Building Bazley's bound for ¹Σ⁺, ³Σ⁺ and ³Π in two electrons on charges 5/2 and 3/4 at R = 0.8 bohr

Two electrons move in the continuum around fixed point charges: X(1) and X(2) are a distance R apart, where R = 0.8. In atomic units Ĥ = h₁ + h₂ + 1/r₁₂, with h = −∇²/2 − (5/2)/r_X(1) − (3/4)/r_X(2). Energies omit the Coulomb energy among the centres, (15/8)/0.8 ≈ 2.344. The point group is C∞v, of whose rotations about the z axis only multiples of 45° are used to sort the states. In each of the sectors ¹Σ⁺ (totally symmetric), ³Σ⁺ and ³Π (transforming like x), the levels are E₀ ≤ E₁ ≤ …, with each multiplet counted once. Which configurations carry the lower bound on E₀?

Bounds are rounded outwards (lower ones down, upper ones up). Gaps and percentages come from the printed numbers.

The states of h below −0.28 are counted by the eigenvalues above 1 of its Birman–Schwinger kernel. Expanding that in 1300 Sturmians, with a bound on the rest, shows that eigenvalue number 31 is at most 0.886, so there are only 30: 10×σ + 6×π + 3×δ + φ. Gaussian orbitals |i⟩ approximate those, and 5×σ + 3×π + δ more, marked °, allow for correlation. Bounds on their residuals prove h ≥ Σ eᵢ|i⟩⟨i| − 0.28(1 − P), where P projects on all 43. These are the main ones used below, with their radius about the centre of charge, their mean inverse distance from each kind of centre (which shows where they sit) and their e:

orbital | √⟨r²⟩ | ⟨1/r_X(1)⟩ | ⟨1/r_X(2)⟩ | e
1σ | 0.674 | 2.53 | 1.31 | −4.056
2σ | 1.56 | 0.90 | 1.11 | −1.466
1π | 1.79 | 0.75 | 0.68 | −1.247
3σ | 2.27 | 0.70 | 0.52 | −1.145
4σ | 3.9 | 0.38 | 0.43 | −0.624
5σ | 3.4 | 0.37 | 0.38 | −0.597
2π | 3.4 | 0.36 | 0.37 | −0.591
3π | 4.3 | 0.34 | 0.32 | −0.566
6σ | 4.8 | 0.33 | 0.27 | −0.533
7σ | 7.2 | 0.21 | 0.23 | −0.345
6π | 7.7 | 0.20 | 0.19 | −0.321
10σ | 8.4 | 0.19 | 0.16 | −0.307
11σ° | 4.2 | 0.55 | 0.78 | −0.086
7π° | 4.4 | 0.52 | 0.47 | −0.074
12σ° | 4.2 | 0.63 | 0.49 | −0.028
9π° | 1.2 | 1.93 | 1.07 | 2.196
14σ° | 1.2 | 1.90 | 1.50 | 2.219
15σ° | 1.0 | 4.32 | 1.24 | 3.235

Without repulsion a configuration has its bare energy, the sum of its e. A state with an electron outside P is only known to lie above −4.056 − 0.28 = −4.336, a ceiling on every bound from these orbitals. Bazley's projection restores part of the repulsion: by Cauchy–Schwarz, 1/r₁₂ is at least the operator that is (Q r₁₂ Q)⁻¹ on a set Q of configurations and 0 elsewhere, so that replacement lowers every level. A bound is set either by an eigenvalue of the matrix inside Q or by something left outside. Q starts from the lowest configuration. Each later step adds the lowest one outside if that holds the bound down, and otherwise the one that gains most at that step. The first few give a certificate: with their bare energies D on a diagonal and a rounded matrix M ≥ Q r₁₂ Q, completing squares in D + M⁻¹ − x leaves as many negative ones as there are eigenvalues below x. That is done with the exact M⁻¹ and shown rounded, without terms under 0.0005, and rounding M and x can leave it a little below the table's row for the same configurations. The conclusions use each table's last row, and not these short certificates.

¹Σ⁺ has 15·16/2 (σ⊗σ) + 9·10/2 (π⊗π) + 4·5/2 (δ⊗δ) + 1·2/2 (φ⊗φ) = 176 configurations. From above, 256 correlated Gaussians give −6.6476, which leaves 1.4644 to recover from bare (1σ)².

added to Q | its bare energy | bound set by | E₀ ≥ | recovered
(1σ)² | −4.056 − 4.056 = −8.112 | Q's matrix | −6.929 | 80.8%
1σ 3σ | −4.056 − 1.145 = −5.201 | Q's matrix | −6.902 | 82.6%
1σ 15σ° | −4.056 + 3.235 = −0.821 | Q's matrix | −6.876 | 84.4%
1σ 12σ° | −4.056 − 0.028 = −4.084 | Q's matrix | −6.861 | 85.4%
1σ 6σ | −4.056 − 0.533 = −4.589 | Q's matrix | −6.846 | 86.5%
1σ 10σ | −4.056 − 0.307 = −4.363 | Q's matrix | −6.832 | 87.4%
1σ 2σ | −4.056 − 1.466 = −5.522 | Q's matrix | −6.823 | 88.0%
all 176 |  | Q's matrix | −6.715 | 95.4%

For the first three, with x = −6.878:

rows of M | rows of M⁻¹, to four decimals | diagonal of D + M⁻¹ − x
0.846  −0.227  −0.126 | 1.2498  0.1452  0.1932 | 0.0158
−0.227  2.141  −0.141 | 0.1452  0.4887  0.0947 | 2.1657
−0.126  −0.141  0.921 | 0.1932  0.0947  1.1267 | 7.1837

The quadratic form is about 7.184(v₃ + 0.027v₁ + 0.013v₂)² + 2.164(v₂ + 0.066v₁)² + 0.0012v₁². Outside Q nothing is below 1σ 2σ at −5.522, so E₀ ≥ −6.878, against the table's −6.876.

³Σ⁺ has 15·14/2 (σ⊗σ) + 9·8/2 (π⊗π) + 4·3/2 (δ⊗δ) = 147 configurations. From above, 256 correlated Gaussians give −4.8644, which leaves 0.6576 to recover from bare 1σ 2σ.

added to Q | its bare energy | bound set by | E₀ ≥ | recovered
1σ 2σ | −4.056 − 1.466 = −5.522 | 1σ 3σ | −5.201 | 48.8%
1σ 3σ | −4.056 − 1.145 = −5.201 | Q's matrix | −4.924 | 90.9%
1σ 4σ | −4.056 − 0.624 = −4.680 | Q's matrix | −4.916 | 92.2%
1σ 11σ° | −4.056 − 0.086 = −4.142 | Q's matrix | −4.911 | 92.9%
2σ 3σ | −1.466 − 1.145 = −2.611 | Q's matrix | −4.906 | 93.7%
1σ 7σ | −4.056 − 0.345 = −4.401 | Q's matrix | −4.901 | 94.4%
1σ 14σ° | −4.056 + 2.219 = −1.837 | Q's matrix | −4.898 | 94.9%
all 147 |  | Q's matrix | −4.870 | 99.1%

For the first three, with x = −4.917:

rows of M | rows of M⁻¹, to four decimals | diagonal of D + M⁻¹ − x
1.668  −0.088  −0.428 | 0.6188  0.0224  0.0704 | 0.0138
−0.088  2.186  0.078 | 0.0224  0.4586  −0.0070 | 0.1746
−0.428  0.078  3.737 | 0.0704  −0.0070  0.2758 | 0.5128

The quadratic form is about 0.513(v₃ + 0.137v₁ − 0.014v₂)² + 0.175(v₂ + 0.134v₁)² + 0.0010v₁². Outside Q nothing is below 1σ 5σ at −4.653, so E₀ ≥ −4.917, against the table's −4.916.

³Π has 15·9 (σ⊗π) + 9·4 (π⊗δ) + 4·1 (δ⊗φ) = 175 configurations. From above, 256 correlated Gaussians give −4.7050, which leaves 0.5980 to recover from bare 1σ 1π.

added to Q | its bare energy | bound set by | E₀ ≥ | recovered
1σ 1π | −4.056 − 1.247 = −5.303 | Q's matrix | −4.753 | 92.0%
1σ 3π | −4.056 − 0.566 = −4.622 | Q's matrix | −4.747 | 93.0%
1σ 7π° | −4.056 − 0.074 = −4.130 | Q's matrix | −4.742 | 93.8%
1π 3σ | −1.247 − 1.145 = −2.392 | Q's matrix | −4.738 | 94.5%
1σ 6π | −4.056 − 0.321 = −4.377 | Q's matrix | −4.734 | 95.2%
1σ 9π° | −4.056 + 2.196 = −1.860 | Q's matrix | −4.731 | 95.7%
3σ 9π° | −1.145 + 2.196 = 1.051 | Q's matrix | −4.730 | 95.8%
all 175 |  | Q's matrix | −4.710 | 99.2%

For the first three, with x = −4.742:

rows of M | rows of M⁻¹, to four decimals | diagonal of D + M⁻¹ − x
1.818  −0.512  −0.261 | 0.5820  0.0834  0.0590 | 0.0210
−0.512  4.050  −0.677 | 0.0834  0.2670  0.0573 | 0.3870
−0.261  −0.677  3.534 | 0.0590  0.0573  0.2983 | 0.9103

The quadratic form is about 0.910(v₃ + 0.065v₁ + 0.063v₂)² + 0.383(v₂ + 0.208v₁)² + 0.0006v₁². Outside Q nothing is below 1σ 2π at −4.647, so E₀ ≥ −4.742.

Taking out of the full Q every configuration with an orbital of one symmetry lowers the bounds by:

orbitals | ¹Σ⁺ | ³Σ⁺ | ³Π
σ | 1.397 (to bare (1σ)²) | 0.652 (to bare 1σ 2σ) | 0.593 (to bare 1σ 1π)
π | 0.047 | 0.007 | 0.593 (to bare 1σ 1π)
δ | 0.001 | under 0.001 | 0.006
φ | under 0.001 | unused | under 0.001

The full bounds took 21 s. In the vector that attains each (uncertified), the slack comes from the projected repulsion and from replacing h by e. Those two parts reach from the unrounded bound up to that vector's own true energy, and so need not add up to the gap to the Gaussians' upper bound. That gap is also given relative to the ionization energy (the ion's ground energy, from a separate trial function, less this level's upper bound: −4.056 + 6.647 = 2.591 for ¹Σ⁺, −4.056 + 4.864 = 0.808 for ³Σ⁺, −4.056 + 4.705 = 0.649 for ³Π).

sector | leading weights | true − projected repulsion | ⟨h₁ + h₂⟩ − bare | gap
¹Σ⁺ | (1σ)² 0.975, 1σ 3σ 0.011, 1σ 2σ 0.0042 | 1.3765 − 1.3037 = 0.0728 | 0.0034 | 0.0674 (2.6%)
³Σ⁺ | 1σ 2σ 0.919, 1σ 4σ 0.040, 1σ 3σ 0.028 | 0.5945 − 0.5903 = 0.0042 | 0.0035 | 0.0056 (0.69%)
³Π | 1σ 1π 0.915, 1σ 3π 0.070, 1σ 7π° 0.0053 | 0.5314 − 0.5281 = 0.0033 | 0.0030 | 0.0050 (0.77%)